Delsarte–Yudin bounds for 46 particles on the sphere S² with the double-Gaussian potential exp(−1.5r²) − 0.5 exp(−4.5r²)

N = 46 classical particles lie on the unit sphere in ℝ³, and r is the chord between two. The energy E sums exp(−1.5r²) − 0.5 exp(−4.5r²) over all 1035 pairs, and E₀ is its minimum. Particles may coincide.

Bounds are rounded outwards (lower ones down, upper ones up). Gaps and the slack on the trial come from the printed bounds, and shares of the slack are rounded so that they add up.

Write exp(−1.5r²) − 0.5 exp(−4.5r²) as f(t), with t = x·y = 1 − r²/2. The zonal polynomials of S² are P₁ = t, P₂ = (3t² − 1)/2, P₃ = (5t³ − 3t)/2, P₄ = (35t⁴ − 30t² + 3)/8, P₅ = (63t⁵ − 70t³ + 15t)/8, … By the addition theorem, each structure factor S_k = 1 + (1/23) Σ_pairs P_k(t) is a sum of squares. For h = Σ c_k P_k,
E = 1058 c₀ − 23 h(1) + Σ_pairs (f − h) + 23 Σ_(k≥1) c_k S_k,
so E₀ ≥ 1058 c₀ − 23 h(1) if h ≤ f and c₁, c₂, … ≥ 0. Numerically f = 0.138 + 0.261 P₁ + 0.175 P₂ + 0.0479 P₃ − 0.0220 P₄ − 0.0375 P₅ − 0.0295 P₆ + … The negative P₄ term rules out h = f.

Linear programs find h, and interval arithmetic proves h ≤ f. The dual optimum (uncertified) gives a particle w partners at each contact point t, and its first negative S_k shows the least degree worth trying next.
degree | t (w) with w ≥ 0.01 | f(t) | lower bound | next S_k ≤ −0.002 (k ≤ 30) | seconds
1 | −0.022 (45) | 0.047 | 48.1 | S₂ = −21 | 0.08
2 | −1 (11.2), 0.303 (33.8) | 0.002, 0.123 | 95.8 | S₃ = −23 | 0.09
3 | −0.834 (11.8), 0.111 (27.4), 1 (5.8) | 0.004, 0.069, 0.5 | 111.43 | S₆ = −4.5 | 0.08
6 | −1 (2.6), −0.767 (9.5), 0.113 (27.1), 1 (5.8) | 0.002, 0.005, 0.07, 0.5 | 111.56 | S₇ = −0.69 | 0.1
8 | −0.979 (3.6), −0.756 (8.1), 0.103 (27.3), 1 (5.9) | 0.003, 0.005, 0.068, 0.5 | 111.57 | S₁₁ = −0.19 | 0.09
11 | −0.978 (3.7), −0.754 (8.1), 0.104 (27.3), 1 (5.9) | 0.003, 0.005, 0.068, 0.5 | 111.57 | – | 0.1

The best of 300 descents puts the particles on 8 sites, to within r = 0.02: 2 sites holding 7, 2 sites holding 6 and 4 sites holding 5. Between sites t runs from −0.847 to 0.362. Its S_k start 0.0074, 0.0039, 0.15, 7.3, 16, 1.4. Its verified energy gives 111.57 ≤ E₀ ≤ 113.46. Random positions average 143.32, so the correlation energy (the amount that the upper bound saves) is 29.86. Relative to the correlation energy, the gap is 219% at degree 1, 59% at 2, 6.8% at 3, 6.4% at 6, 6.3% at 8 and 6.3% at 11.

A short certificate is exactly
h = 0.116 + 0.213 P₁ + 0.134 P₂ + 0.036 P₃,
with h ≤ f proved on 8 subintervals. It has h(1) = 0.499 against f(1) = 0.5, so E₀ ≥ 111.25. Its slack on the trial is 2.21. From unrounded values, the S_k supply 8.0% of that, including S₃ (5.8%). The table shares out the rest, assigning the trial's pairs to the nearest local minimum of f − h.
t | P₁, P₂, P₃ | f | h | pairs | share of slack
−0.842 | −0.842, 0.563, −0.229 | 0.0040 | 0.0039 | 314 | 6.9%
0.112 | 0.112, −0.481, −0.164 | 0.0695 | 0.0695 | 609 | 80.0%
1 | 1, 1, 1 | 0.5000 | 0.4990 | 112 | 5.1%

The same h gives E₀ ≥ 0.058N² − 0.2495N for every N.
N | lower | trial's sites × occupancy | upper
44 | 101.31 | 5×6 + 2×5 + 1×4 | 103.40
45 | 106.22 | 5×6 + 3×5 | 108.31
46 | 111.25 | 2×7 + 2×6 + 4×5 | 113.46
47 | 116.39 | 7×6 + 1×5 | 118.70
48 | 121.65 | 2×7 + 4×6 + 2×5 | 124.08

Must particles come close? If all pairs have r ≥ r₀, h ≤ f is only needed there, and degree 30 gives E ≥ 111.98 for r₀ = 0.05, E ≥ 113.28 for r₀ = 0.1 and E ≥ 120.54 for r₀ = 0.2. The last exceeds the upper bound, so every ground state has a pair with r < 0.2.